A stack of two layers of electrons

Fermions with the Coulomb interaction fill parallel planes, each with density 1/(πr_s²) and a neutralizing background in that plane, with no tunnelling. In Hartree units, we bound the ground-state energy per particle, ε, for d = 10, 20 and 50.

Layer | Height z | Charge | r_s | Flavours | Principal masses
1 | 0 | −1 | 30 | 2 | 2
2 | d | −1 | 20 | 1 | 2, 18

Bounds on ε are rounded outwards (lower ones down, upper ones up). Gaps and the trial's gain come from the printed numbers.

A layer with ν flavours has kinetic energy at least t = 1/(ν m r_s²), and its Fermi sea has the exchange energy −8/(3π√ν r_s), with m the masses' geometric mean and exchange reduced by the ellipse. From above, each layer is independently a sea, a polarized sea or a crystal (a polarized determinant of Gaussians on a triangular lattice). Let x be its share of the particles.

Layer | Share x | t | Exchange | Best state | Kinetic | Potential
1 | 4/13 | 0.000278 | −0.0200 | crystal | 0.00212 | −0.03502
2 | 9/13 | 0.000417 | −0.0394 | crystal | 0.00265 | −0.05253
So Σxt = 0.000374 and ε ≤ −0.0446.

From below (Onsager, Lieb–Narnhofer), smear each charge of layer i, and its background, over a ball of radius Rᵢ, and let zᵢⱼ be the layers' distances. By Newton's theorem that can only lower repulsion. The smeared energy is positive, once the self-energies 3x/(5R) are added. A sheet's potential is −2πn|z|, so unsmearing the backgrounds costs xᵢ⟨|zᵢⱼ + h − h′| − zᵢⱼ⟩/r_s,j² for each ordered pair of layers, h and h′ being heights in their balls. Within a layer that's 18xR/(35r_s²). For hollow shells 3/5 and 18/35 become 1/2 and 2/3.

d = 10 | 1 | 2
R | 19.8 | 18.8
R/r_s | 0.66 | 0.94
self-energy | 0.009324 | 0.022095
own background | 0.003481 | 0.016734
The overlap 1–2 (19.8 + 18.8 > 10) costs 0.004446. So ε ≥ 0.000374 − 0.031419 − 0.020215 − 0.004446, which certifies −0.0558.

d = 20 | 1 | 2
R | 24 | 20
R/r_s | 0.80 | 1.0
self-energy | 0.007692 | 0.020769
own background | 0.004220 | 0.017802
The overlap 1–2 (24 + 20 > 20) costs 0.001320. So ε ≥ 0.000374 − 0.028461 − 0.022022 − 0.001320, which certifies −0.0515.

d = 50 | 1 | 2
R | 32 | 22
R/r_s | 1.1 | 1.1
self-energy | 0.005769 | 0.018881
own background | 0.005626 | 0.019582
The overlap 1–2 costs less than 0.000001. So ε ≥ 0.000374 − 0.024650 − 0.025208 − 0.000001, which certifies −0.0495.

ε ≥ | d = 10 | d = 20 | d = 50
equal shells | −0.0583 (R = 15.3) | −0.0538 (R = 16.9) | −0.0522 (R = 19)
unequal shells | −0.0583 | −0.0536 | −0.0515
unequal balls | −0.0558 | −0.0515 | −0.0495
best gap/0.0450, the trial's gain over Σxt | 25% | 15% | 11%